Is the ground state in a magnetic field rotationally symmetric?

(a) A particle in the plane has H = −∇² − BL + B²r²/4 + v, with L its angular momentum, B = 4 and v = r⁶ − r². Let E(m) be its lowest energy with L = m. Without a field the ground state has m = 0. Prove or refute that it still has.
(b) As in (a), with v = r⁶ − 16r².

Bounds are rounded outwards (lower ones down, upper ones up). Differences and percentages come from the rounded numbers as printed.

(a) For ψ = rᵐe^(imθ)f(r) with m ≥ 0, f is a radial function in 2m + 2 dimensions with V = v + B²r²/4 − mB, and E(−m) = E(m) + 2mB.

For m = 0, V = r⁶ + 3r². The state ψ = e^(−ar²/2) has ⟨rⁿ⁺²⟩/⟨rⁿ⟩ = (n + 2)/(2a), and kinetic energy a. So ⟨H⟩ = a + 6/a³ + 3/a, which has a minimum near a = 2.45, and a = 5/2 gives E(0) ≤ 5/2 + 48/125 + 6/5 = 1021/250 < 4.09.

For m = 1, V = r⁶ + 3r² − 4. For real W(r), integrating ‖f′ + Wf‖² by parts gives H = A†A + U, with A = d/dr + W and U = V + div W − W², where div W = W′ + 3W/r (it is enough to treat f that vanish near r = 0). As A†A ≥ 0, E(1) ≥ inf U, and a number lies under U if the difference can be written with no negative term. With W = br³ + ar, U = (1 − b²)r⁶ − 2abr⁴ + (−a² + 6b + 3)r² + 4a − 4, and inf U is largest near a = 2.13 and b = 0.434. For W = 3r³/8 + 17r/8,
  div W = 9r²/4 + 17/2 and W² = 9r⁶/64 + 51r⁴/32 + 289r²/64
  U = 55r⁶/64 − 51r⁴/32 + 47r²/64 + 9/2
  U − 71/16 = 55r⁶/64 − 51r⁴/32 + 47r²/64 + 1/16 = (r² − 1)²(55r²/64 + 1/16) + r⁴/16 ≥ 0
so E(1) ≥ 71/16 > 4.43.

With the same W, each further unit of m adds 2W/r − B = 3r²/4 + 1/4 to U. So the bound holds for every m ≥ 1, and the claim is true here.

Uncertified, the levels for m = 0 to 2 are 4.034, 4.725 and 6.041. The proved E(1) − E(0) ≥ 4.43 − 4.09 = 0.34 is 49% of the numerical difference.

(b) For m = 4, V = r⁶ − 12r² − 16. Take f = φ = r⁶ e^(−5r²/2), so that f′/φ = 6/r − 5r. Averaging over the normalized φ², ⟨rⁿ⁺²⟩/⟨rⁿ⟩ = (n + 22)/10, so ⟨1/r²⟩ = 1/2, ⟨r²⟩ = 11/5 and ⟨r⁶⟩ = 1716/125. Then
  kinetic = ⟨25r² − 60 + 36/r²⟩ = 55 − 60 + 18 = 13
  potential = ⟨r⁶ − 12r² − 16⟩ = 1716/125 − 132/5 − 16 = −3584/125
and E(4) ≤ 13 − 3584/125 = −1959/125 < −15.67.

For m = 0, V = r⁶ − 12r². For real W(r), integrating ‖ψ′ + Wψ‖² by parts gives H = A†A + U, with A = d/dr + W and U = V + div W − W², where div W = W′ + W/r (it is enough to treat ψ that vanish near r = 0). As A†A ≥ 0, E(0) ≥ inf U, and a number lies under U if the difference can be written with no negative term. With W = ar³, U = (1 − a²)r⁶ + (4a − 12)r², and inf U is largest near a = 0.464. For W = r³/2,
  div W = 2r² and W² = r⁶/4
  U = 3r⁶/4 − 10r²
  U + 113/8 = 3r⁶/4 − 10r² + 113/8 = (r² − 2)²(3r²/4 + 1) + 2(r² − 9/4)² ≥ 0
so E(0) ≥ −113/8 > −14.13.

So the claim is false. Uncertified, the levels for m = 0 to 5 are −9.798, −12.986, −14.928, −15.879, −16.000 and −15.399. The proved E(0) − E(4) ≥ −14.13 + 15.67 = 1.54 is 25% of the numerical difference.